Two equal rooms joined by three doors

The hard box 0 < x < 8, 0 < y < 8 has a thin hard wall at x = 4, open for 0 < y < 1, 2 < y < 4 and 5 < y < 6. Bound the lowest levels of the continuum −∇².

Bounds, including those on the lowest level's shift, are rounded outwards (lower ones down, upper ones up). Gaps and the shift come from the printed numbers.

Without the wall, the first levels are π²/32 = 0.3084 and 5π²/64 = 0.77106. With the doors shut, the first is 5π²/64 = 0.77106. At energy E, the mode sin qy with q = mπ/8 has κ = √(q² − E), and with unit value at the wall and zero at both ends, its slope drops there by D = 2κ coth 4κ.

Weinstein's method lowers the levels by relaxing ψ = 0 on the wall to the single condition ∫gψ dy = 0. Take g = 4 on (1, 1.25), 3 on (1.25, 1.75), 10 on (1.75, 2), 12 on (4, 4.25), 5 on (4.25, 4.75), 8 on (4.75, 5), 7 on (6, 6.25) and 1 on (6.25, 8), so that G = ∫g sin qy dy = [4 cos(q) − cos(5q/4) + 7 cos(7q/4) − 10 cos(2q) + 12 cos(4q) − 7 cos(17q/4) + 3 cos(19q/4) − 8 cos(5q) + 7 cos(6q) − 6 cos(25q/4) − cos(8q)]/q. At E = 0.628:

m | κ | D | G | G²/D ≤
1 | 0.68832i | −3.365 | 12.016 | −42.90
2 | 0.1056i | 0.4699 | −0.642 | 0.88
3 | 0.8717 | 1.747 | 1.037 | 0.62
4 | 1.3562 | 2.713 | 5.182 | 9.90
5 | 1.7965 | 3.593 | 3.834 | 4.10
6 | 2.219 | 4.438 | −6.220 | 8.72
7 | 2.6322 | 5.2644 | −6.3086 | 7.56
8 | 3.040 | 6.080 | 2.019 | 0.68
9 | 3.4443 | 6.889 | −0.157 | 0.01
10 | 3.846 | 7.692 | −3.570 | 1.66

The later terms add at most 8.72, for a total of at most −0.05. A negative total means that the constraint removes the one level below E, so λ₁ ≥ 0.628. From above, let ψ solve −∇²ψ = Eψ in each room. Across the doors it is piecewise linear, with 0 at the ends and 1 at 0.5, 5 at 2.5, 6 at 3, 6 at 3.5 and 3 at 5.5. Its transform is F = [4 sin(q/2) − 2 sin(q) − 10 sin(2q) + 8 sin(5q/2) + 2 sin(3q) + 12 sin(7q/2) − 12 sin(4q) − 6 sin(5q) + 12 sin(11q/2) − 6 sin(6q)]/q². At E = 0.658:

m | κ | D | F | F²D ≤
1 | 0.70978i | −4.549 | 9.108 | −377.3
2 | 0.2029i | 0.3851 | 4.329 | 7.3
3 | 0.8543 | 1.712 | −2.510 | 10.8
4 | 1.345 | 2.690 | −5.199 | 72.8
5 | 1.788 | 3.576 | −2.756 | 27.2
6 | 2.212 | 4.424 | 4.423 | 86.6
7 | 2.6265 | 5.253 | 4.175 | 91.6
8 | 3.035 | 6.070 | −1.216 | 9.0
9 | 3.440 | 6.880 | −0.493 | 1.7
10 | 3.8423 | 7.685 | 0.523 | 2.2

The later terms add at most 66.2, for a total of at most −1.9. This has the sign of ∫|∇ψ|² − Eψ², so λ₁ ≤ 0.658. With several functions of each kind the sums become matrices, whose negative eigenvalues count the levels. The first row below starts afresh, with a constant g on each piece of wall and a single hat function in each door, and later rows subdivide these, most finely near the wall's tips. Levels that the first row already fixes to within 0.05% are left out.

functions g, ψ | λ₁ | λ₃ | λ₅ | λ₁'s gap/shift | time
3, 3 | 0.608 to 0.674 | 1.079 to 1.165 | 1.86 to 1.97 | 50% | 0.1 s
12, 10 | 0.629 to 0.647 | 1.129 to 1.146 | 1.911 to 1.932 | 14% | 0.2 s
23, 21 | 0.6357 to 0.6402 | 1.135 to 1.140 | 1.919 to 1.925 | 3.4% | 0.3 s
50, 48 | 0.63768 to 0.63807 | 1.136 to 1.138 | 1.921 to 1.922 | 0.29% | 0.8 s

The shift of λ₁ from the shut room is 0.1329 to 0.1334, and the table divides by the first. This shift is also the splitting from the lowest odd state, since that ignores the doors.